Choosing moments to bound the energy of a C₉H₉ radical with one heptagon in the Pariser–Parr–Pople model

The molecule is C₉H₉, with the SMILES [CH2]C1=CC(=C)C=CC=C1. Its nine carbons, numbered in that order, have one π orbital each, and the nine bonds are 1–2–3–4–5, 6–7–8–9, 2–9 and 4–6. The Hamiltonian is H = −t Σ hᵢⱼ + U Σ nᵢ↑nᵢ↓ + Σ Vᵢⱼ(nᵢ − 1)(nⱼ − 1), where hᵢⱼ = Σσ (c†ᵢσ cⱼσ + h.c.) hops along a bond. Here t = 2.4 eV and U = 11.26 eV. The geometry is idealized as flat, with bonds of 1.4 Å, regular rings and radial bonds from the rings. The last sum has each pair of atoms once. At r Å apart, Vᵢⱼ is Ohno's form U/√(1 + (Ur/14.4)²) rounded to 0.01 eV, which at the shortest distances gives 7.59 eV at 1.40 Å, 5.35 eV at 2.37 Å and 5.09 eV at 2.523 Å.

E₀ is the lowest energy of this finite lattice model with nine π electrons. Which of nine families of constraints raise a lower bound on it most cheaply?

Bounds are rounded outwards (lower ones down, upper ones up). Unless stated otherwise, gaps and percentages come from the printed numbers.

The Hückel levels are −5.183, −3.677, −3.310, −0.834, 0, 1.181, 2.400, 4.511 and 4.913 eV, so nine free electrons leave an open shell, with one in the orbital at 0 eV, at a total of −26.01 eV. With the interaction, the best determinant found gives E₀ ≤ −17.0845 eV, and a Lanczos vector of spin 1/2 over 15,876 determinants gives E₀ ≤ −18.3870 eV. Their difference, 1.3025 eV, serves as the correlation energy.

A ground state chosen with total Sᶻ = ½ makes the matrix ⟨A†B⟩ positive semidefinite for A, B in any list of operators, and has ⟨A†(Σnᵢ − 9)⟩ = ⟨A†(Sᶻ − ½)⟩ = 0, so the least ⟨H⟩ under these conditions is a lower bound. The first list has 1, cᵢσ, nᵢ, nᵢ↑nᵢ↓, cᵢ↑cᵢ↓, the spins Sᵢ and their adjoints. Averaging over the symmetry (1↔5, 2↔4, 6↔9, 7↔8) leaves 263 unknown moments, and the bound is −25.9519 eV. No state has the optimal moments found. They make atom 2 empty, single and double with probabilities p₀ = 0.000, p₁ = 1.000 and p₂ = 0.000, for which Cauchy–Schwarz limits √(⟨h₁₂⟩² + ⟨h₂₃⟩² + ⟨h₂₉⟩²) to √(8p₁)(√p₀ + √p₂) = 0.00, yet they have √(1.428² + 1.053² + 0.838²) = 1.96.

At atom 2 the equations of motion are
  [c₂↑, H] = −2.4c₁↑ − 2.4c₃↑ − 2.4c₉↑ + 11.26n₂↓c₂↑ + φc₂↑,
  [n₂↓c₂↑, H] = 11.26n₂↓c₂↑ + φn₂↓c₂↑ − 2.4(n₂↓c₁↑ − S⁻₂c₁↓ + c†₁↓c₂↑c₂↓) − 2.4(n₂↓c₃↑ − S⁻₂c₃↓ + c†₃↓c₂↑c₂↓) − 2.4(n₂↓c₉↑ − S⁻₂c₉↓ + c†₉↓c₂↑c₂↓),
where φ = 7.59(n₁ − 1) + 7.59(n₃ − 1) + 7.59(n₉ − 1) + 5.09(n₄ − 1) + … is the potential of the other atoms.
They suggest some of these nine candidates, each taken together with adjoints, spin-rotated images and i ↔ j:
- Hubbard operators: nᵢ↓cᵢ↑ on the 9 atoms
- bond hops: c†ᵢσ cⱼσ′ on the 9 bonds
- spin-dressed electrons: Sᶻᵢcⱼ↑ + S⁻ᵢcⱼ↓ on the 9 bonds
- charge-dressed electrons: nᵢcⱼ↑ on the 9 bonds
- spin-dressed Hubbard operators: Sᶻᵢ(nⱼ↓ − ½)cⱼ↑ + S⁻ᵢ(nⱼ↑ − ½)cⱼ↓ on the 9 bonds
- distant pair dressings: c†ₖ↓cᵢ↑cᵢ↓ on the 11 pairs i, k two bonds apart
- two-site density matrices: ρ ⪰ 0 on the 9 bonds
- three-site density matrices: ρ ⪰ 0 on the 11 connected triples
- stationarity conditions: ⟨[H, A†B]⟩ = 0, true of any eigenstate, for A and B of the form cᵢ↑ or nᵢ↓cᵢ↑

Each round tries every candidate left. The table gives the share of the remaining gap that it closes, and in brackets the moments that it adds. Of those that close at least 2% and a third of the round's largest share, the best per added moment is kept. A row ends when its family is kept. We stop after six rounds. Figures for sets whose bounds aren't printed use unrounded values.

candidate | round 1 | round 2 | round 3 | round 4 | round 5 | round 6
Hubbard operators | 56% (112) | 42% (84)
bond hops | 77% (478) | 69% (460) | 54% (460)
spin-dressed electrons | <0.1% (312) | 28% (284) | 16% (410) | 27% (360)
charge-dressed electrons | 39% (296) | 20% (268) | 45% (394) | 21% (360) | 31% (581)
spin-dressed Hubbard operators | 0.2% (340) | 9% (312) | 9% (410) | 3% (410) | 6% (593) | 6% (815)
distant pair dressings | 4% (372) | 2% (372) | 5% (504) | 3% (504) | 3% (815) | 3% (1068)
two-site density matrices | 26% (28)
three-site density matrices | 54% (983) | 37% (955) | 26% (921) | 20% (787) | 25% (697) | 15% (586)
stationarity conditions | 0% (136) | 0% (136) | 0% (136) | 0.1% (128) | 0.2% (128) | 0.1% (126)

round | added | moments | largest block | seconds for the kept set | E₀ ≥ | gap/correlation energy
1 | two-site density matrices | 291 | 14 | 0.8 | −23.9535 | 427%
2 | Hubbard operators | 375 | 14 | 0.8 | −21.6432 | 250%
3 | bond hops | 835 | 32 | 2.8 | −19.8785 | 115%
4 | spin-dressed electrons | 1195 | 32 | 5.5 | −19.4773 | 84%
5 | charge-dressed electrons | 1776 | 32 | 10 | −19.1401 | 58%
6 | three-site density matrices | 2362 | 32 | 18 | −19.0264 | 49%

The spin-dressed electrons work together with the two-site density matrices: they raise the bound by under 0.001 eV in round 1, but by 1.576 eV in round 2. Once the bond hops are in, the gain from charge-dressed electrons falls from 1.468 eV to 0.307 eV. Leaving one family out of the final set multiplies its gap by 1.00 (two-site density matrices), 1.22 (Hubbard operators), 1.78 (bond hops), 1.62 (spin-dressed electrons), 1.28 (charge-dressed electrons) and 1.18 (three-site density matrices).

Here are some uncertified moments of the optima found, beside the symmetry-averaged trial state's. Some spin correlations are left out.

moment | round 1 | round 2 | round 6 | trial state
⟨n₁⟩ | 1.009 | 1.015 | 1.015 | 1.023
⟨n₂⟩ | 0.992 | 1.004 | 1.005 | 1.010
⟨n₃⟩ | 1.000 | 0.991 | 0.988 | 0.970
⟨n₆⟩ | 0.998 | 0.989 | 0.988 | 0.983
⟨n₇⟩ | 1.000 | 0.998 | 0.998 | 0.999
⟨n₁↑n₁↓⟩ | 0.072 | 0.103 | 0.120 | 0.138
⟨n₂↑n₂↓⟩ | 0.092 | 0.209 | 0.206 | 0.207
⟨n₃↑n₃↓⟩ | 0.056 | 0.138 | 0.149 | 0.141
⟨n₆↑n₆↓⟩ | 0.065 | 0.168 | 0.168 | 0.172
⟨n₇↑n₇↓⟩ | 0.067 | 0.188 | 0.182 | 0.185
⟨h₁₂⟩ | 1.248 | 1.264 | 1.270 | 1.373
⟨h₂₃⟩ | 1.060 | 1.068 | 1.034 | 1.000
⟨h₂₉⟩ | 1.071 | 0.929 | 0.865 | 0.725
⟨h₆₇⟩ | 1.329 | 1.426 | 1.456 | 1.572
⟨h₇₈⟩ | 1.259 | 1.086 | 0.986 | 0.845
⟨S₁·S₂⟩ | – | – | −0.268 | −0.302
⟨S₂·S₃⟩ | – | – | −0.174 | −0.164
⟨S₂·S₉⟩ | – | – | −0.122 | −0.077
⟨S₆·S₇⟩ | – | – | −0.332 | −0.360

The mean occupations per one-electron orbital, each rounded on its own, are:

level | round 1 | round 2 | round 6 | trial state
−5.183 | 1.993 | 1.992 | 1.973 | 1.972
−3.677 | 1.991 | 1.986 | 1.959 | 1.941
−3.310 | 1.976 | 1.983 | 1.953 | 1.937
−0.834 | 1.988 | 1.709 | 1.735 | 1.802
0.000 | 0.906 | 1.006 | 0.995 | 1.003
1.181 | 0.120 | 0.240 | 0.211 | 0.134
2.400 | 0.018 | 0.072 | 0.123 | 0.141
4.511 | 0.003 | 0.006 | 0.028 | 0.035
4.913 | 0.006 | 0.005 | 0.023 | 0.035

With the multipliers checked in interval arithmetic, the families kept give −19.0264 ≤ E₀ ≤ −18.3870 eV. For the plain Hubbard model on the same graph, in units of t, here is the bracket with the first list and Hubbard operators, and the share of it that one more family closes.

model | Hubbard, U = 1t | Hubbard, U = 2t | Hubbard, U = 4t
E₀ ≤ | −8.844 | −7.213 | −4.945
E₀ ≥ | −9.022 | −7.692 | −5.808
bond hops | 0% | 0.1% | 1%
spin-dressed electrons | 53% | 56% | 56%
charge-dressed electrons | 19% | 15% | 15%
spin-dressed Hubbard operators | 10% | 14% | 23%
distant pair dressings | 13% | 6% | 2%
two-site density matrices | 0% | 0% | <0.1%
three-site density matrices | 12% | 13% | 20%
stationarity conditions | 0.3% | 0.2% | 0.3%